Freezing one spin at a time: a lower bound for 6-phenylfulvene in the Hubbard model

The molecule is C₁₂H₁₀, with the SMILES C1=CC(=Cc2ccccc2)C=C1. Its 12 carbons, numbered in that order, have one π orbital each, and the 13 bonds are 1–2–…–10, 11–12, 1–12, 3–11 and 5–10. The Hamiltonian is H = −t Σ hᵢⱼ + U Σ nᵢ↑nᵢ↓, where hᵢⱼ = Σσ (c†ᵢσ cⱼσ + h.c.) hops along a bond. Here t = 1 and U = 3, so energies are in units of t.

We bound E₀, the lowest energy of this finite lattice model with 12 π electrons, from below using only 12×12 matrices.

Bounds are rounded outwards (lower ones down, upper ones up), unless marked “about”. Gaps and percentages come from the printed numbers.

The Hückel levels are −2.246, −2, −1.334, −1, −0.793, −0.618, 0.178, 1, 1.183, 1.618, 1.821 and 2.190, so 12 free electrons close a shell below a gap of 0.796. Minimizing the one-body part and the interaction separately gives about −15.98. From above, the best determinant found, which breaks spin symmetry with |n↑ − n↓| up to 0.69, gives −7.330 and a Lanczos vector of spin 0 over 853,776 determinants gives E₀ ≤ −8.808, a correlation energy of 1.478.

Every multiplet has a state with six electrons of each spin. Write H = H↑ + H↓, where H↑ has the up spins' one-body terms and half of the interaction. The down electrons don't move in H↑ (a Falicov–Kimball model), so its minimum is found by freezing them on six atoms, raising those by 1.5, and filling the lowest six levels. H↓ has the same minimum. There are 924 patterns, in 340 symmetry classes, and all were bounded in interval arithmetic in 0.03 s. These are the lowest eight and the highest two. A bond is cut if just one of its ends holds a frozen electron.

frozen on | equivalent patterns | bonds cut | moving electrons there | energy ≥
{1, 4, 6, 8, 10, 11} | 2 | 12 | 1.47 | −4.8415
{2, 4, 6, 8, 10, 11} | 1 | 12 | 1.48 | −4.8105
{1, 3, 4, 6, 8, 10} | 2 | 11 | 1.56 | −4.7200
{1, 4, 5, 7, 9, 11} | 2 | 11 | 1.52 | −4.7170
{1, 3, 5, 7, 9, 11} | 2 | 12 | 1.40 | −4.7106
{1, 4, 6, 8, 10, 12} | 1 | 10 | 1.64 | −4.6867
{1, 3, 5, 7, 9, 12} | 1 | 12 | 1.40 | −4.6702
{2, 4, 5, 7, 9, 11} | 1 | 11 | 1.53 | −4.6649
{1, 2, 3, 8, 11, 12} | 1 | 3 | 2.48 | −3.7425
{1, 2, 3, 4, 11, 12} | 1 | 1 | 2.78 | −3.5270

With {1, 4, 6, 8, 10, 11} frozen, the filled levels are −1.740, −1.437, −0.768, −0.500 (twice) and 0.103, and the next is 1.563. No pattern cuts more than its 12 bonds. Before rounding, the filled levels add up to the table's first energy, so E₀ ≥ 2×(−4.8415) = −9.6830. That closes 88% of the distance from −15.98 to the upper bound and leaves 59% of the correlation energy.

Nothing yet makes the frozen and the moving electrons share one density, as the two spins do at Sᶻ = 0 in any multiplet. Adding Σ wᵢ(nᵢ↑ − nᵢ↓) to H↑ and subtracting it from H↓ leaves H unchanged, and keeps the halves mirror images. A moving electron now pays wᵢ and a frozen one −wᵢ. The table gives mean densities per spin and atom for the pattern above, each rounded on its own, and tuned values of w, with w₁ = 0.

equivalent atoms | frozen | moving | trial state | w
1, 12 | 1/2 | 0.54 | 0.51 | 0
2, 11 | 1/2 | 0.54 | 0.52 | −0.01
3 | 0 | 0.73 | 0.49 | −0.16
4 | 1 | 0.21 | 0.47 | −0.27
5 | 0 | 0.72 | 0.50 | −0.3
6, 10 | 1 | 0.22 | 0.49 | −0.28
7, 9 | 0 | 0.76 | 0.50 | −0.3
8 | 1 | 0.23 | 0.50 | −0.28

lowest patterns now | bonds cut | filled levels' sum ≥ | Σw over the pattern | energy ≥
{1, 2, 5, 7, 9, 11} | 11 | −5.6941 | −0.92 | −4.7741
{1, 2, 7, 9, 11, 12} | 6 | −5.3902 | −0.62 | −4.7702
{1, 4, 6, 8, 10, 11} | 12 | −5.8895 | −1.12 | −4.7695
{1, 3, 5, 7, 9, 11} | 12 | −5.8378 | −1.07 | −4.7678
{1, 3, 6, 8, 10, 11} | 11 | −5.7708 | −1.01 | −4.7608
{1, 3, 5, 7, 9, 12} | 12 | −5.8108 | −1.06 | −4.7508

So E₀ ≥ 2×(−4.7741) = −9.5482, and the gap shrinks by 15%, to 50% of the correlation energy. For other U and electron numbers N the same steps give:

U | N | a lowest pattern at w = 0 | bonds cut | E₀ ≥ | with tuned w | E₀ ≤ (determinant)
−4 | 12 | {1, 3, 5, 7, 9, 11} | 12 | −32.373 | −32.271 | −29.752
0.5 | 12 | {4, 5, 6, 7, 8, 10} | 3 | −14.633 | −14.543 | −14.465
2 | 12 | {1, 4, 6, 8, 10, 11} | 12 | −11.335 | −11.150 | −9.932
4 | 12 | {1, 4, 6, 8, 10, 11} | 12 | −8.373 | −8.279 | −5.706
8 | 12 | {1, 4, 6, 8, 10, 11} | 12 | −5.239 | −5.225 | −2.961
16 | 12 | {1, 4, 6, 8, 10, 11} | 12 | −2.879 | −2.878 | −1.495
3 | 10 | {1, 2, 4, 6, 11} | 8 | −11.230 | −10.823 | −8.824
3 | 14 | {1, 3, 5, 6, 7, 8, 9} | 8 | −5.550 | −5.109 | −3.346